Closed-form bounds for teranthene in the Hubbard model

The molecule is C₄₂H₁₈, with the SMILES c1cc2cc3cccc4c5ccc6c7cccc8cc9cccc%10c%11ccc%12c(c1)c2c(c34)c1c%12c%11c(c6c51)c(c9%10)c87. Its 42 carbons, numbered in that order, have one π orbital each, and the 54 bonds are 1–2–…–30, 31–32–33, 34–35–36–37–38–39, 40–41, 1–30, 3–31, 5–33, 9–33, 10–39, 13–38, 14–42, 18–42, 20–41, 24–41, 25–36, 28–35, 29–31, 32–34, 34–39, 37–40 and 40–42. The Hamiltonian is H = −t Σ hᵢⱼ + U Σ nᵢ↑nᵢ↓, where hᵢⱼ = Σσ (c†ᵢσ cⱼσ + h.c.) hops along a bond. Here t = 1 and U = 4, so energies are in units of t.

We bracket E₀, the lowest energy of this finite lattice model with 42 π electrons, from the bond graph and its spectrum. Working figures are rounded, while bounds come from interval arithmetic.

Bounds are rounded outwards (lower ones down, upper ones up), and working figures to the nearest. Gaps and percentages come from the printed bounds.

The graph is bipartite, with the 21 atoms 1, 3, 5, 7, 9, 11, 13, 15, 17, 19, 21, 23, 25, 27, 29, 32, 35, 37, 39, 41 and 42 on one sublattice and 21 on the other, so by Lieb's theorem the ground state has spin 0. Its adjacency matrix A has no zero eigenvalues, and the eigenvalues are ±x, with x = 2.7758, 2.5658, 2.3479, 2.2360, 2.1537, 1.8451, 1.8195, 1.7139, 1.5626, 1.4468, 1.3735, 1.3200, 1 (six times), 0.6203, 0.5926 and 0.0917. Dropping the repulsion gives E₀ ≥ −2Σx ≥ −60.931.

At half filling the repulsion equals 2Σ(nᵢ − 1)². Give each atom all of its repulsion and half of each hop. Its d neighbours act as one orbital with hopping √d/2, so that star's lowest energy is 1 − √(1 + d). With 18 of degree 2 and 24 of degree 3, E₀ ≥ −18×0.7321 − 24×1.0000 = −37.1778.

Langer and Mattis's bound splits H − 42 by spin, into two copies of Tσ + Σsᵢ(nᵢσ − ½), where Tσ is one spin's hopping and sᵢ = 2nᵢ,−σ − 1 = ±1 is conserved. With s the diagonal matrix of those signs, each is at least −½tr√(A² + 1 − (As + sA)). Changing sign on one sublattice reverses only the last term, so by concavity it can be dropped:
E₀ ≥ 42 − tr√(A² + 1) ≈ 42 − 2(2.9504 + 2.7538 + 2.5520 + 2.4494 + 2.3745 + 2.0987 + 2.0762 + 1.9843 + 1.8552 + 1.7588 + 1.6990 + 1.6560 + 6×1.4142 + 1.1768 + 1.1624 + 1.0042) = −34.0738, and the certified bound is E₀ ≥ −34.074.

Counting closed walks avoids the eigenvalues. From tr A² = 108, Jensen's inequality gives E₀ ≥ 42 − 42√(18/7 + 1) ≥ −37.373. The graph has 54 bonds, 90 two-bond paths, 154 three-bond paths, 24 three-armed stars and 13 6-cycles, so tr A⁴ = 2×54 + 4×90 = 468 and tr A⁶ = 2×54 + 12×90 + 6×154 + 12×24 + 12×13 = 2556. The Gauss rule with these moments of y = x² has nodes at the roots of 37y² − 263y + 264, 1.2097 and 5.8984, with weights 29.8019 and 12.1981. It can only overestimate √(y + 1), whose fourth derivative is negative, so E₀ ≥ −34.339, which recovers 92% of the 3.299 that Jensen lost.

For upper bounds, let the two spins fill the negative levels of −A with opposite staggered potentials ±Δ. At Δ = 1.4, with ω = √(x² + Δ²), each eigenvalue ±x contributes −x²/ω to the hopping energy and Δ/ω to the total staggered moment.

x | eigenvalues | ω | x²/ω | Δ/ω
2.7758 | 2 | 3.109 | 2.478 | 0.450
2.5658 | 2 | 2.923 | 2.252 | 0.479
2.3479 | 2 | 2.734 | 2.016 | 0.512
2.2360 | 2 | 2.638 | 1.895 | 0.531
2.1537 | 2 | 2.569 | 1.806 | 0.545
1.8451 | 2 | 2.316 | 1.470 | 0.604
1.8195 | 2 | 2.296 | 1.442 | 0.610
1.7139 | 2 | 2.213 | 1.327 | 0.633
1.5626 | 2 | 2.098 | 1.164 | 0.667
1.4468 | 2 | 2.013 | 1.040 | 0.695
1.3735 | 2 | 1.961 | 0.962 | 0.714
1.3200 | 2 | 1.924 | 0.906 | 0.728
1.0000 | 12 | 1.720 | 0.581 | 0.814
0.6203 | 2 | 1.531 | 0.251 | 0.914
0.5926 | 2 | 1.520 | 0.231 | 0.921
0.0917 | 2 | 1.403 | 0.006 | 0.998

The hopping energy is −45.464, and the moment per atom is m = 0.7088. Each atom's double occupancy is (1 − mᵢ²)/4, and uneven moments only lower the total, so this spin-density wave's repulsion is at most 42(1 − m²) ≈ 20.899, and E₀ ≤ −24.565. A self-consistent unrestricted determinant reaches −24.631, with |n↑ − n↓| = 0.78 (4, 19), 0.77 (2, 6, 8, 15, 17, 21, 23, 30), 0.76 (1, 7, 11, 12, 16, 22, 26, 27), 0.68 (9, 10, 13, 14, 24, 25, 28, 29) and 0.67 (3, 5, 18, 20, 31, 32, 33, 34, 35, 36, 37, 38, 39, 40, 41, 42) on the atoms in brackets.

The free determinant Φ can also be mixed with Σ(nᵢ↑ − ½)(nᵢ↓ − ½)Φ. Φ's bond orders pᵢⱼ = (sign A)ᵢⱼ are 0.701 (1–2), 0.635 (1–30), 0.544 (2–3), 0.586 (3–4), 0.502 (3–31), 0.621 (8–9), 0.438 (9–10), 0.533 (9–33), 0.606 (10–11), 0.534 (10–39), 0.679 (11–12), 0.538 (31–32), 0.501 (32–34), 0.529 (34–35) and 0.518 (35–36) up to symmetry. Before rounding, they have Σp⁴ = 6.0972 over all pairs and Σp³ = 10.1297 over bonds. By Wick's theorem the new state has norm² v = (42 + 2×6.0972)/16 = 3.3872, and lies (60.9304 + 2×10.1297)/(4v) = 5.9924 above Φ. This two-state mixture has about −18.9304 + 2.9962 − √(2.9962² + 16v), and gives E₀ ≤ −23.882.

A product of singlets puts the six-electron ground state on the hexagons {1, 2, 3, 29, 30, 31}, {5, 6, 7, 8, 9, 33}, {10, 11, 12, 13, 38, 39}, {14, 15, 16, 17, 18, 42}, {20, 21, 22, 23, 24, 41} and {25, 26, 27, 28, 35, 36} (at most −3.6687 each) and the two-electron one on 32–34 and 37–40 (2 − √8 = −0.8284 each), and leaves one electron on each of atoms 4 and 19. The other 16 bonds average to zero, so E₀ ≤ −23.669.

With the unrestricted determinant, −34.074 ≤ E₀ ≤ −24.631, a gap of 38% of that state's binding energy from separate atoms. The ground state is also a trial state at any other U′, with energy E₀ + (U′ − 4)D, where D = Σ⟨nᵢ↑nᵢ↓⟩. Langer and Mattis's bound is −56.055 at U′ = 0.5 and −15.755 at U′ = 12.5, so (−15.755 + 24.631)/8.5 ≤ D ≤ (−24.631 + 56.055)/3.5. The mean double occupancy D/42 therefore lies between 0.024 and 0.214.